Bounds on the magnetization curve of the spin-1/2 Heisenberg antiferromagnet on a 4/9-depleted body-centred cubic lattice, J = (1, 1, 2/3)

Spins 1/2 sit on an infinite body-centred cubic lattice with 4/9 of its sites removed. Its 3D cell has five sites (A, B1, B2, C1, C2), and B1(−1,0,0) is B1 shifted by (−1,0,0) cells. Each cell's nine bonds form three symmetry classes:
class 1, J₁ = 1: A–B1, A–B1(−1,0,0), A–B1(0,1,0), A–B2, A–B2(1,0,0), A–B2(0,−1,0) (making sheets)
class 2, J₂ = 1: A–C1, A–C2(0,0,1) (making three-site paths)
class 3, J₃ = 2/3: C1–C2 (making dimers)
H = Σ J Sᵢ·Sⱼ − h Σ Sᶻᵢ counts each bond once, with ħ = 1. Bound the ground-state energy per site e at every h ≥ 0, and the field h* at which all spins become polarized.

Decimal bounds and ranges are rounded outwards (lower ends down, upper ends up). Gaps and the trial energy's size come from the rounded bounds.

Let c₁, c₂, c₃ be the mean of ⟨S·S⟩ over each class, and m that of ⟨Sᶻ⟩, which by site letter is m = (1/5)m(A) + (2/5)m(B) + (2/5)m(C). Then e = (6/5)c₁ + (2/5)c₂ + (2/15)c₃ − hm. A piece with total spin T has Tᶻ ≤ T, so any rising line under its levels, plotted against T, is an operator inequality in Tᶻ. Averaged over the piece's symmetry copies, it holds for these means in any state. S₁, S₂, … are a piece's spins as listed, and a sum of spins shares its letter with its quantum number.

The bond A–B1 has levels −3/4, 1/4 at T = 0, 1, so c₁ ≥ max[−3/4, m(A) + m(B) − 3/4].
The bond A–C1 likewise gives c₂ ≥ max[−3/4, m(A) + m(C) − 3/4].
The bond C1–C2 likewise gives c₃ ≥ max[−3/4, 2m(C) − 3/4].
(a) On the eight-arm star {A, B1, B2, C1, B1(−1,0,0), B1(0,1,0), B2(1,0,0), B2(0,−1,0), C2(0,0,1)}, K = S₂+…+S₉ and T = S₁+K give S₁·K = (1/2)T(T+1) − (1/2)K(K+1) − 3/8. Its lowest level for each T is −1, −3/2, −2, −5/2, 2 at T = 1/2, 3/2, 5/2, 7/2, 9/2, and Tᶻ averages to m(A) + 6m(B) + 2m(C). So
  6c₁ + 2c₂ ≥ max[−5/2, (9/2)m(A) + 27m(B) + 9m(C) − 73/4].
(b) On the three-arm star {A, B1, B2, C1}, K = S₂+S₃+S₄ and T = S₁+K give S₁·K = (1/2)T(T+1) − (1/2)K(K+1) − 3/8. Its lowest level for each T is −3/4, −5/4, 3/4 at T = 0, 1, 2, and Tᶻ averages to m(A) + 2m(B) + m(C). So
  2c₁ + c₂ ≥ max[−5/4, 2m(A) + 4m(B) + 2m(C) − 13/4].
(c) On the six-arm star {A, B1, B2, B1(−1,0,0), B1(0,1,0), B2(1,0,0), B2(0,−1,0)}, K = S₂+…+S₇ and T = S₁+K give S₁·K = (1/2)T(T+1) − (1/2)K(K+1) − 3/8. Its lowest level for each T is −1, −3/2, −2, 3/2 at T = 1/2, 3/2, 5/2, 7/2, and Tᶻ averages to m(A) + 6m(B). So
  6c₁ ≥ max[−2, (7/2)m(A) + 21m(B) − 43/4].

Minimizing e under these, with c₁ ≤ 1/4, c₂ ≤ 1/4, c₃ ≤ 1/4, |m(A)| ≤ 1/2, |m(B)| ≤ 1/2 and |m(C)| ≤ 1/2, gives a broken line:
h | optimal c₁, c₂, c₃ | optimal m(A), m(B), m(C) | e ≥
0 to 18/23 | −11/54, −23/36, −3/4 | 1/9, 47/108, 0 | −3/5 − (53/270)h
18/23 to 46/45 | −8/31, −59/124, −41/124 | 2/31, 53/124, 13/62 | −253/465 − (83/310)h
46/45 to 4/3 | −1/3, −1/4, −1/12 | 0, 5/12, 1/3 | −23/45 − (3/10)h
4/3 to 4 | −1/3, −1/4, 1/4 | −1/4, 11/24, 1/2 | −7/15 − (1/3)h
4 to 23/4 | −1/3, 1/12, 1/4 | 0, 5/12, 1/2 | −1/3 − (11/30)h
above 23/4 | 1/4, 1/4, 1/4 | 1/2, 1/2, 1/2 | 13/30 − (1/2)h
As e is concave in h, and its slope is at least −1/2, only the corners need proof, each by a positive combination of the inequalities. For example:
  h = 0: e = (2/15)c₃ + (2/5)(3c₁ + c₂) ≥ −1/10 − 1/2 = −3/5
  h = 4/3: e = (2/15)(c₃ − 2m(C)) + (4/15)(3c₁ + c₂) + (2/15)(2c₁ + c₂ − 2m(A) − 4m(B) − 2m(C)) + (2/15)c₁ ≥ −1/10 − 1/3 − 13/30 − 2/45 = −41/45
  h = 23/4: e = (37/30)(−m(C)) + (7/25)(c₁ − m(A) − m(B)) + (2/15)(c₃ − 2m(C)) + (2/5)(2c₁ + c₂ − 2m(A) − 4m(B) − 2m(C)) + (1/100)(12c₁ − 7m(A) − 42m(B)) ≥ −37/60 − 21/100 − 1/10 − 13/10 − 43/200 = −293/120

Trial states give upper bounds. In the cone state the spins have azimuth 0° at A, 180° at B1, 180° at B2, 180° at C1, 0° at C2, advancing by 0°, 0° and 180° per cell along the axes, and one polar angle θ. So e ≤ −(13/30) sin²θ + (13/30) cos²θ − (1/2)h cos θ, which is least at cos θ = (15/52)h, up to 1.
State 1 has A down and the rest up: c₁ = −1/4, c₂ = −1/4, c₃ = 1/4 and m = 3/10, so e ≤ −11/30 − (3/10)h.
State 2 has all spins up: c₁ = 1/4, c₂ = 1/4, c₃ = 1/4 and m = 1/2, so e ≤ 13/30 − (1/2)h.

The pieces are added one at a time below. Gaps are relative to 0.433, the size of the trial energy at h = 0. The last column is what the inequalities allow once e is at most the trial energy, before that is rounded.
h | e ≥ from bonds | with (a) | with (b) | with (c) | e ≤ | gap | m over its saturated value
0 | −1.300 | −0.600 | −0.600 | −0.600 | −0.433 (cone) | 39% | ≤ 0.69
1 | −1.467 | −0.834 | −0.817 | −0.812 | −0.666 (state 1) | 34% | 0.13 to 0.75
2 | −1.767 | −1.200 | −1.159 | −1.134 | −0.966 (state 1) | 39% | 0.36 to 0.79
3 | −2.067 | −1.567 | −1.506 | −1.467 | −1.266 (state 1) | 46% | 0.46 to 0.86
4 | −2.367 | −1.934 | −1.852 | −1.800 | −1.566 (state 2) | 54% | 0.50 to 1.00
5 | −2.667 | −2.300 | −2.198 | −2.167 | −2.066 (state 2) | 23% | 0.63 to 1.00

Above h = 23/4 the lower bound equals the polarized state's energy, so h* ≤ 23/4. The cone is lower than that state up to h = 52/15. Small tilts εu, with u = 8, −3, −3, −1, 1 on A, B1, B2, C1, C2 and reversed with each step along the third axis, do better. As Σ(uᵢ − uⱼ)² is 726, 162 and 4 by class, they change a cell's energy by ε²/2 times hΣSᵢuᵢ² − ΣJSᵢSⱼ(uᵢ − uⱼ)² = 42h − 668/3, which is negative for h < 334/63. So 5.301 ≤ h* ≤ 5.750.